Four neutrons in the 0j15/2 shell with J = 0 and J = 2 pairing: bounds on the lowest I = 2 level

Four neutrons occupy one j = 15/2 orbit, a finite basis of 16 states. In MeV,
H = −n₀ − 0.5 n₂,
where n_J counts the pairs of angular momentum J = 0, 2, …, 14. Bound E, the lowest of the four levels with total spin I = 2.

After allowing for any numerical error, bounds are rounded outwards (lower ones down, upper ones up), and the certificate's collected terms down. Gaps and percentages come from the printed numbers.

⟨H⟩ depends only on the mean n_J ≥ 0, so minimizing it under any conditions that every state obeys bounds E from below. There are 4·3/2 = 6 pairs, so E ≥ 6·(−1) = −6. Written as a sum over pairs, I² fixes X = 6 n₂ + 20 n₄ + 42 n₆ + 72 n₈ + 110 n₁₀ + 156 n₁₂ + 210 n₁₄ at I(I + 1) + 4·2·j(j + 1) = 6 + 510 = 516. These sum rules give −3.543, at n₀ = 124/35 and n₁₄ = 86/35.

The square of the rank-k multipole operator (k = 2, …, 15) can't be negative. Recoupled into pairs, it is G_k = 4 + 2 Σ R_k(J) n_J ≥ 0, with R_k(J) = −16{15/2 15/2 J; 15/2 15/2 k} (a 6j symbol). With v particles unpaired (the seniority), the quasi-spin Casimir gives n₀ = (4 − v)(14 − v)/32. The levels divide into 1 with v = 2 and 3 with v = 4, so n₀ ≤ 3/4.

Of these 15 inequalities the minimum violates eight. Each step imposes the violated one that raises the bound most. Only the closest runners-up are named, and bounds come from the unrounded minima.
1. G₁₅ ≈ 4 − 2 n₀ − 1.3725 n₂ − 0.5635 n₄ − 0.1342 n₆ − 0.0175 n₈ − 0.0011 n₁₀ − 3×10⁻⁵ n₁₂ − 2×10⁻⁷ n₁₄ is −3.09 there. Imposing G₁₅ ≥ 0 gives E ≥ −1.999, at n₀ ≈ 1.9986, n₁₀ ≈ 2.3524 and n₁₂ ≈ 1.6489. In its place, n₀ ≤ 3/4 would give −2.188, G₃ (which was −4.5) would give −2.328 and G₇ (which was −3.9) would give −2.630.
2. Imposing n₀ ≤ 3/4 gives E ≥ −1.661, at n₀ = 3/4, n₂ ≈ 1.82, n₁₀ ≈ 0.649 and n₁₂ ≈ 2.78. In its place, G₁₁ (which was −1.7) would give −1.954, G₁₃ (which was −0.22) would give −1.977 and G₉ (which was −1.1) would give −1.991.
3. G₃ = 4 − (881790 n₀ + 642694 n₂ + 194470 n₄ − 236642 n₆ − 400722 n₈ − 164970 n₁₀ + 294294 n₁₂ + 248430 n₁₄)/440895 is −1.77 there. Imposing G₃ ≥ 0 gives E ≥ −1.658, at n₀ = 3/4, n₂ ≈ 1.82, n₈ ≈ 0.316, n₁₀ ≈ 1.72 and n₁₄ ≈ 1.39.
4. G₅ = 4 − (25194 n₀ + 9386 n₂ − 8758 n₄ − 7462 n₆ + 6738 n₈ + 4914 n₁₀ − 9438 n₁₂ + 11154 n₁₄)/12597 is −0.93 there. Imposing G₅ ≥ 0 gives E ≥ −1.599, at n₀ = 3/4, n₂ ≈ 1.70, n₈ ≈ 1.40, n₁₂ ≈ 0.868 and n₁₄ ≈ 1.28.
Now all 15 hold, and G₁₅ is no longer tight. For a certificate, subtract the conditions with rounded multipliers, collect terms, and give all 6 pairs the lowest coefficient:
H ≥ H − 0.318 (3/4 − n₀) − 0.154 G₃ − 0.07 G₅ − 0.00182 (X − 516)
≥ −0.1954 − 0.2340 n₀ − 0.2343 n₂ − 0.0172 n₄ − 0.2006 n₆ − 0.2336 n₈ − 0.2306 n₁₀ − 0.2336 n₁₂ − 0.2335 n₁₄
≥ −0.1954 − 6·0.2343 ≥ −1.602. The unrounded certificate, which isn't printed, proves the stronger −1.599.
Leaving out one group at a time, the linear program falls to −2.188 without the odd-rank G_k and to −1.912 without seniority, and can spare the even-rank G_k.

Trial states in this sector bound E from above. The one of seniority 2, with n_J ≈ 0.75, 1.05, 0.59, 0.63, 0.55, 0.46, 0.60, 1.37, gives E ≤ −1.277. One of greatest G₂, with n_J ≈ 0.52, 0.79, 1.30, 1.16, 0.21, 0.01, 0.004, 2.00, gives E ≤ −0.914. The best I = 2 vector in 83 determinants (8 ms), with n_J ≈ 0.71, 1.20, 0.32, 0.44, 0.63, 0.77, 0.94, 0.99, gives E ≤ −1.311. The best vector's excess of 0.291 MeV over −1.602 comes from the certificate's terms (multiplier times value in the unrounded state), led by 0.07·1.36 for G₅ (33%), 0.154·0.594 for G₃ (31%), 0.2171·0.324 for n₄ (24%), 0.0337·0.437 for n₆ (5%) and 0.318·0.0398 for (3/4 − n₀) (4%).

For O of the form a†a†a† (T1) or a†a†a (T2), the three-body terms of O†O + OO† ≥ 0 cancel, which leaves 40 matrix conditions on the n_J, of size ≤ 8. Step 4 violates 15, above all T2 at rank 9/2. That one implies −66 n₀ − 53 n₂ + 129 n₄ + 117 n₆ − 10 n₈ + 9 n₁₀ + 103 n₁₂ − 31 n₁₄ ≥ 0, where step 4 has −104, and this cut alone gives −1.517. With all 40, a minimum (uncertified) has n_J ≈ 0.75, 1.38, 0.00, 0.29, 0.70, 0.97, 1.16, 0.75.
conditions | E ≥ | gap | time
sum rules | −3.543 | 196% | <1 ms
linear program | −1.599 | 25% | <1 ms
+ T1 | −1.599 | 25% | 20 ms
+ T2 | −1.441 | 11% | 40 ms
Gaps to the upper bound are shares of the 1.136 MeV of binding below −0.175, the mean energy of all states. So −1.441 ≤ E ≤ −1.311 MeV, with the lower bound from the T2 row, whose own certificate isn't printed.

Adding ⟨H⟩ ≤ −1.31 and extremizing each n_J encloses its mean in the true lowest state.
J | linear program | + T1, T2
0 | 0.00 to 0.75 | 0.47 to 0.75
2 | 1.12 to 2.73 | 1.12 to 1.67
4 | 0.00 to 1.24 | 0.00 to 0.68
6 | 0.00 to 2.14 | 0.00 to 1.55
8 | 0.00 to 2.32 | 0.00 to 1.95
10 | 0.00 to 3.50 | 0.00 to 3.09
12 | 0.00 to 2.77 | 0.03 to 2.35
14 | 0.00 to 2.11 | 0.00 to 1.88
An average state has n₀ = 0.05, so the lowest one has at least 9.4 times as many J = 0 pairs.